Weighted cluster bounds for the extended Hubbard model of poly(vinylidene m-phenylene)

An infinite chain of C8H6 units is modelled by one π orbital on each of the sites A, B, C, D, E, F, G, L (carbon). Each cell's bonds, with the far end's cell offset in brackets, are of five types:
  α: A–B, with t = 2.6
  β: C–D, D–E, with t = 2.4
  γ: C–L, E–F, with t = 2.4
  δ: F–G, G–L, with t = 2.4
  ζ: A–C, E–A(1), with t = 2.2
Coordination numbers are 3 for A, C and E, 1 for B, and 2 for D, F, G and L.

  H = Σ_bonds [−t T_ij + V q_i q_j] + Σ_sites (U/2) q_i²,

with T_ij = Σ_σ (c†_iσ c_jσ + h.c.) and q_i = n_i − 1. Here V = 2 and U = 6. Energies are in eV. There is n = 1 electron per site, and e is the ground-state energy per site. How well do clusters of 2 to 7 sites bound e from below?

Bounds are rounded outwards (lower ones down, upper ones up), and levels are rounded down unless marked “about”. Gaps and percentages come from the printed numbers.

Single bonds. Sharing each site's terms equally among its bonds writes H as a sum of two-site operators h.
  α, 1 per cell (1 = A, 2 = B): h = −2.6 T_12 + 2 q_1 q_2 + q_1² + 3 q_2². With N = 0 to 4 electrons the lowest levels are 6, 2 − 0.2√194 ≥ −0.7857, 1 − 0.2√701 ≥ −4.2953, 2 − 0.2√194 ≥ −0.7857 and 6.
  β, 2 per cell (1 = C, 2 = D): h = −2.4 T_12 + 2 q_1 q_2 + q_1² + 1.5 q_2². The levels are 4.5, 1.25 − 0.05√2329 ≥ −1.1630, −4.5566, 1.25 − 0.05√2329 ≥ −1.1630 and 4.5.
  γ, 2 per cell (1 = C, 2 = L): the same h as β.
  δ, 2 per cell (1 = F, 2 = G): h = −2.4 T_12 + 2 q_1 q_2 + 1.5(q_1² + q_2²). The levels are 5, −0.9, 0.5 − 0.1√2329 ≥ −4.3260, −0.9 and 5.
  ζ, 2 per cell (1 = A, 2 = C): h = −2.2 T_12 + 2 q_1 q_2 + (q_1² + q_2²). The levels are 4, −1.2, −4.4, −1.2 and 4.
The minima add, so e ≥ [−4.2953 + 2 × (−4.5566) + 2 × (−4.5566) + 2 × (−4.326) + 2 × (−4.4)]/8 ≥ −4.9968.

Upper bounds come from trial states. Uncorrelated sites, filled at random so as to minimize just the on-site terms, have energy 0. A Hartree–Fock state with no appreciable local spins and about equal densities on equivalent sites gives e ≤ −2.1865. Matrix-product states of bond dimension 16, 40 and 100 give e ≤ −2.2953, −2.3315 and −2.3340. A gap is the distance from a lower bound to −2.3340, relative to the energy 2.3340 gained over the uncorrelated sites.

Anderson's clusters. Averaging a ground state over the lattice's symmetries keeps its energy and gives equivalent terms equal means. The equivalent sites are C ~ E and F ~ L. So if a cluster operator h has the same total coefficient, for each type of term, as one cell of H, then 8e = ⟨h⟩, which is at least the lowest level λ of h over all sectors of particle number and Sᶻ. Particle–hole symmetry makes a chemical potential unnecessary. A cluster's means refer to the lowest state of h, or to a mixture if there are several. Several clusters (I, II, …) may share h, and then their λ add. In equal sharing, each of them counts once for every symmetric copy that it has per cell. The table gives the lower bound on e when each total is shared equally, and when the shares are optimized. Sites are named by position, so B1 is site B of cell 1.
row | sites | shape | bonds | largest sector | equal weights | optimized | gap | seconds
(a) | C0 D0 L0; A0 B0 C0; F0 G0 L0 | path; path; path | 1β 1γ; 1α 1ζ; 2δ | 9 | −3.2636 | −3.2596 | 40% | 0.1
(b) | C0 G0 L0; A0 B0 C0; C0 D0 E0 | path; path; path | 1γ 1δ; 1α 1ζ; 2β | 9 | −3.2236 | −3.1960 | 37% | 0.1
(c) | A0 C0 D0 L0; C0 F0 G0 L0; E0 A1 B1 C1 | star; path; star | 1β 1γ 1ζ; 1γ 2δ; 1α 2ζ | 36 | −2.9907 | −2.5763 | 10% | 0.3
(d) | A0 B0 C0 D0 L0; C0 D0 F0 G0 L0; C0 D0 E0 A1 C1 | tree; path; path | 1α 1β 1γ 1ζ; 1β 1γ 2δ; 2β 2ζ | 100 | −3.0143 | −2.5931 | 11% | 1
(e) | A0 C0 D0 G0 L0; E0 F0 A1 B1 C1; C0 E0 F0 G0 L0 | tree; tree; path | 1β 1γ 1δ 1ζ; 1α 1γ 2ζ; 2γ 2δ | 100 | −3.1744 | −2.5259 | 8.2% | 1
(f) | A0 B0 C0 D0 G0 L0; C0 D0 E0 F0 G0 L0; D0 E0 F0 A1 B1 C1 | tree; 6-ring; tree | 1α 1β 1γ 1δ 1ζ; 2β 2γ 2δ; 1α 1β 1γ 2ζ | 400 | −2.7973 | −2.4774 | 6.1% | 5
(g) | A0 B0 C0 D0 F0 G0 L0; C0 D0 E0 F0 A1 B1 C1 | tree; tree | 1α 1β 1γ 2δ 1ζ; 1α 2β 1γ 2ζ | 1225 | −2.7633 | −2.4161 | 3.5% | 6
(h) | D0 E0 F0 G0 A1 B1 C1; A0 C0 D0 E0 F0 G0 L0 | tree; 6-ring, one dangling site | 1α 1β 1γ 1δ 2ζ; 2β 2γ 2δ 1ζ | 1225 | −2.6418 | −2.3882 | 2.3% | 5
With equal weights (d) and (e) each lose to some smaller cluster. Optimized, (c) with 4 sites beats every equal-weight row.

Number the sites as listed, from 1. Row (a) has bonds β 12, γ 13 in I, α 12, ζ 13 in II and δ 12 23 in III. Its optimized weights round to
  h on I = −4.8 T_12 − 4.8 T_13 + 4.03 q_1² + 3 q_2² + 3.3 q_3² + 4 q_1 q_2 + 4 q_1 q_3.
  h on II = −2.6 T_12 − 4.4 T_13 + 3 q_1² + 3 q_2² + 1.97 q_3² + 2 q_1 q_2 + 4 q_1 q_3.
  h on III = −4.8(T_12 + T_23)/2 + 2.7(q_1² + q_3²)/2 + 3 q_2² + 4(q_1 q_2 + q_2 q_3)/2.
With 0, 1, 2, … electrons the lowest levels are about 18.33, 1.53, −9.94, −11.469, −9.94, 1.53, 18.33 on I; 13.97, 1.23, −7.28, −9.177, −7.28, 1.23, 13.97 on II; 9.70, 0.67, −4.78, −5.431, −4.78, 0.67, 9.70 on III. The proved minima give e ≥ [−11.4689 − 9.1769 − 5.4307]/8 ≥ −3.2596.

Row (b) has bonds γ 13, δ 23 in I, α 12, ζ 13 in II and β 12 23 in III. In its certificate, h is the sum over rows of the coefficient times the average of the operators.
operators | equal share | mean at equal shares (uncertified) | optimized coefficient, rounded
q_i² on C and E, total 6:
  I: q_1² | 1/3 | 0.31 | 0.4
  II: q_3² | 1/3 | 0.45 | 4.83
  III: q_1², q_3² | 1/3 | 0.31 | 0.77
The terms that leave no choice add −4.8 T_13 − 4.8 T_23 + 6 q_3² + 3 q_2² + 4 q_1 q_3 + 4 q_2 q_3 on I; −2.6 T_12 − 4.4 T_13 + 3 q_1² + 3 q_2² + 2 q_1 q_2 + 4 q_1 q_3 on II; −4.8(T_12 + T_23)/2 + 3 q_2² + 4(q_1 q_2 + q_2 q_3)/2 on III.
The levels are about 17.40, −0.44, −10.93, −11.528, −10.93, −0.44, 17.40 on I; 16.83, 3.10, −5.85, −8.004, −5.85, 3.10, 16.83 on II; 7.77, −1.03, −6.034, −6.035, −6.034, −1.03, 7.77 on III. The proved minima give e ≥ [−11.5285 − 8.0042 − 6.0348]/8 ≥ −3.1960. Equal weights let ⟨q_3²⟩ in II exceed ⟨q_1²⟩ in III by 0.14, and the optimum brings both to about 0.37.

Reweighting (b) gains 0.0276, or 3.1% of its gap at equal weights.

The gap 0.8620 of (b) splits among the terms of H by the difference of their uncertified means:
term | coefficient per site | mean in the bound | in the best trial state | part of the gap
T_ij on α bonds | −0.325 | 0.7623 | 1.6886 | −0.3010
T_ij on β bonds | −0.6 | 1.4043 | 1.2302 | 0.1045
T_ij on γ bonds | −0.6 | 1.5290 | 1.2090 | 0.1920
T_ij on δ bonds | −0.6 | 1.2546 | 1.2840 | −0.0176
T_ij on ζ bonds | −0.55 | 1.7860 | 0.6013 | 0.6516
q_i² on A | 0.375 | 0.4147 | 0.3829 | −0.0119
q_i² on B | 0.375 | 0.1086 | 0.3339 | 0.0845
q_i² on C and E | 0.75 | 0.3660 | 0.4143 | 0.0362
q_i² on D | 0.375 | 0.4574 | 0.3932 | −0.0241
q_i² on F and L | 0.75 | 0.4474 | 0.3933 | −0.0406
q_i² on G | 0.375 | 0.2639 | 0.3949 | 0.0491
q_i q_j on α bonds | 0.25 | −0.0786 | −0.2783 | −0.0499
q_i q_j on β bonds | 0.5 | −0.2370 | −0.1867 | 0.0252
q_i q_j on γ bonds | 0.5 | −0.2748 | −0.1827 | 0.0461
q_i q_j on δ bonds | 0.5 | −0.1727 | −0.1969 | −0.0121
q_i q_j on ζ bonds | 0.5 | −0.3361 | −0.0759 | 0.1301
These approximate parts add up to 0.8621.

Result: −2.3882 ≤ e ≤ −2.3340 eV, a gap of 2.3%. The lower bound comes from row (h), by a separate certificate that is not shown. The best mean-field energy found, −2.1865, is too high by 0.1475 to 0.2017.